Is there a gap in a weighted Fredkin chain?

Each site of an infinite chain has the states |u⟩, |d⟩, and H = Σhᵢ, where hᵢ acts on 3 consecutive sites as P₁ + P₂, with orthogonal projectors on
P₁: |udu⟩ − |uud⟩
P₂: 2|dud⟩ − |udd⟩
Bound Δ, the infimum of the positive spectrum over all finite defects and domain walls between zero-energy states.

Lower bounds on the levels εₘ are rounded down.

The moves conserve the count N(d). Up to period 3, the repeating patterns on which no term acts are u and d.

On 4 sites, h₁+h₂ splits the strings on which it acts into connected classes:
uuud uudu uduu: [[1,−1,0], [−1,2,−1], [0,−1,1]]/2, eigenvalues 0, 1/2, 3/2
uudd udud: [[7,−9], [−9,13]]/10, characteristic polynomial 10x² − 20x + 1, eigenvalues (10 − 3√10)/10, (10 + 3√10)/10
uddu duud dudu: [[2,0,−4], [0,5,−5], [−4,−5,13]]/10, characteristic polynomial x(5x² − 10x + 3), eigenvalues 0, (5 − √10)/5, (5 + √10)/5
uddd dudd ddud: [[1,−2,0], [−2,5,−2], [0,−2,4]]/5, eigenvalues 0, 3/5, 7/5

On 5 sites, h₁+h₂+h₃ has these lowest classes:
uuuud uuudu uuduu uduuu: [[1,−1,0,0], [−1,2,−1,0], [0,−1,2,−1], [0,0,−1,1]]/2, characteristic polynomial x(x − 1)(2x² − 4x + 1), eigenvalues 0, (2 − √2)/2, 1, (2 + √2)/2
uuudd uudud uuddu uduud ududu: [[7,−9,0,0,0], [−9,18,0,−5,0], [0,0,7,0,−9], [0,−5,0,10,−5], [0,0,−9,−5,18]]/10, characteristic polynomial (20x² − 50x + 9)(20x³ − 70x² + 49x − 2), eigenvalues 0.0435, (25 − √445)/20, 0.899, (25 + √445)/20, …
uuddd ududd uddud duudd dudud: [[7,−9,0,0,0], [−9,15,−4,0,0], [0,−4,10,0,−4], [0,0,0,7,−9], [0,0,−4,−9,21]]/10, characteristic polynomial 1250x⁵ − 7500x⁴ + 14675x³ − 10200x² + 1973x − 72, eigenvalues 0.0473, 0.231, 0.927, 2.16, …
udduu duuud duudu duduu: [[2,0,0,−4], [0,5,−5,0], [0,−5,10,−5], [−4,0,−5,13]]/10, characteristic polynomial x(x − 1)(20x² − 40x + 7), eigenvalues 0, (10 − √65)/10, 1, (10 + √65)/10
udddu duddu dduud ddudu: [[2,−4,0,0], [−4,10,0,−4], [0,0,5,−5], [0,−4,−5,13]]/10, characteristic polynomial x(x − 1)(25x² − 50x + 11), eigenvalues 0, (5 − √14)/5, 1, (5 + √14)/5

Lower bounds. Let εₘ be the least nonzero level of m consecutive terms with open ends. Terms more than 2 apart commute, so their products are ≥ 0, and ‖h‖ ≤ 1. Squaring the block and adding its translates, as Knabe did, then gives Δ ≥ (mεₘ − 2²)/(m − 2), which no length below makes positive. A semidefinite program also looks for a γ for which H² − γH splits into positive m-term pieces and positive distant products, so Δ ≥ γ.
m | largest matrix | εₘ ≥ | in the class of | unknowns in the program | γ | seconds
3 | 5 | 0.0434 | uuudd | 12 | fails (≈ −0.51) | 0.02
4 | 9 | 0.0373 | uuuudd | 54 | none | 0.04
5 | 14 | 0.0323 | uuuuudd | 200 | none | 0.07
6 | 28 | 0.0282 | uuuuuudd | – | not run | 0.02
7 | 48 | 0.0248 | uuuuuuudd | – | not run | 0.04
8 | 90 | 0.0219 | uuuuuuuudd | – | not run | 0.08
9 | 165 | 0.0195 | uuuuuuuuudd | – | not run | 0.1

Upper bounds. H maps a finite defect in such patterns only to other shapes and positions of it, and any positive level among these is at least Δ (z is the Bloch phase per step, tried at ±1). A search of hundreds of defects for low levels gave these examples:
- …ddd u ddd… only hops, in steps of 1. On it 5H = 5 − 2z − 2z⁻¹. At z = 1 this is 1/5.
- …uuu d uuu… only hops, in steps of 1. On it 2H = 2 − z − z⁻¹. Its rank is 0 at z = 1 but 1 at z = −1. So a band rises continuously from zero, as about 0.50 times the squared change in wave number.

Hence Δ = 0, and no block of any length could give a positive bound.